Quantum Max Cut on a graph with 7 vertices and 12 edges

On 7 qubits, hᵢⱼ = (1 − SWAPᵢⱼ)/2 projects on a singlet. Bound the top eigenvalue λ of Σ hᵢⱼ over the 12 edges 1–2, 1–3, 1–6, 2–3, 2–7, 3–4, 3–5, 3–7, 4–5, 4–7, 5–6, 6–7.

Bounds are rounded outwards (lower ones down, upper ones up). Percentages come from the printed bounds, and the share of λ that the matching achieves is rounded down.

Any state's score bounds λ from below. A maximum cut, {1,5,7} | {2,3,4,6}, misses 2–3, 3–4, and scores 10/2 as a product state. Singlets on the matching 1–6, 3–5, 4–7 leave 1/4 on the other edges, and score 3 + 9/4 = 5.25.

From above, a star of d edges has Σh ≤ (d+1)/2, so the positive parts of 2⟨h⟩ − 1 form a fractional matching. Its dual, yᵢ + yⱼ ≥ 1 with y = 1/2 on every vertex, gives λ ≤ (12 + 3.5)/2 = 7.75.

Squares of Hermitian operators are nonnegative, and expand by h² = h and {hᵢⱼ, hᵢₖ} = (hᵢⱼ + hᵢₖ − hⱼₖ)/2. Images are under (1 5)(2 4).
  (2 − (h₁₂ + h₁₃ + h₁₆))² = 4 − 2(h₁₂ + h₁₃ + h₁₆) − 0.5(h₂₃ + h₂₆ + h₃₆), weight 25, 2 images
  (9 − 5(h₁₆ + h₅₆) − 3h₆₇)² = 81 − 45(h₁₆ + h₅₆) − 30h₆₇ − 12.5h₁₅ − 7.5(h₁₇ + h₅₇), weight 2
  (4 − 2(h₂₇ + h₃₇ + h₄₇) − h₆₇)² = 16 − 7(h₂₇ + h₃₇ + h₄₇) − 4h₆₇ − 2(h₂₃ + h₂₄ + h₃₄) − (h₂₆ + h₃₆ + h₄₆), weight 20
  (3 − 2(h₁₂ + h₁₃ + h₂₃))² = 9 − 6(h₁₂ + h₁₃ + h₂₃), weight 15, 2 images
The weighted sum is ≥ 0, with constant 2×25×4 + 2×81 + 20×16 + 2×15×9 = 952. Dropping non-edges, each coefficient of −h should reach 140:
  1–2, 4–5: 25×2 + 15×6 = 140
  1–3, 3–5: 25×2 + 15×6 = 140
  1–6, 5–6: 25×2 + 2×45 = 140
  2–3, 3–4: 25×0.5 + 20×2 + 15×6 = 142.5
  2–7, 4–7: 20×7 = 140
  3–7: 20×7 = 140
  6–7: 2×30 + 20×4 = 140
So λ ≤ 952/140 = 6.8.

Diagonalization certifies 6.47481 ≤ λ ≤ 6.47482. Measured from the lower end, the stars are 20% off and these squares 5.0%. At level k of a hierarchy, a semidefinite program finds the best sum of squares of degree-k polynomials in Paulis or swaps:
  Pauli level 1 (13 moments): λ ≤ 9.0789, 40% off
  swap level 1 (70 moments): λ ≤ 6.5391, 0.99% off
  Pauli level 2 (70 moments): λ ≤ 6.4984, 0.36% off
  swap level 2 (127 moments, 0.8 s): λ ≤ 6.47482, <0.001% off

Uncertified ⟨h⟩ at swap level 1 (in brackets, the top eigenstate), for one edge of each symmetry class: 0.59 (0.61) on 1–2, 0.62 (0.69) on 1–3, 0.69 (0.65) on 1–6, 0.20 (0.08) on 2–3, 0.63 (0.62) on 2–7, 0.50 (0.58) on 3–7, 0.58 (0.60) on 6–7. The relaxation puts 7.618 on the 21 pairs within {1…7}, where a total spin ≥ 1/2 allows (7 − 1)(7 + 3)/8 = 7.5. That constraint alone gives 6.5058, closing 52% of the gap.

Total spin 7/2 scores 0. For each lower total spin S, the top eigenvalue, and its bound from swap level 1 with ⟨hS²⟩ = S(S+1)⟨h⟩ imposed:
  S = 5/2, irrep [6,1], dimension 7 − 1 = 6: x/2 ≈ 3.207, where x² − 10x + 23 = 0; bound 3.208
  S = 3/2, irrep [5,2], dimension 21 − 7 = 14: 5.325; bound 5.345
  S = 1/2, irrep [4,3], dimension 35 − 21 = 14: 6.475; bound 6.504
Only S = 1/2 has a bound reaching λ.

By the printed squares alone, the matching achieves 5.25/6.8 ≥ 77.2% of λ.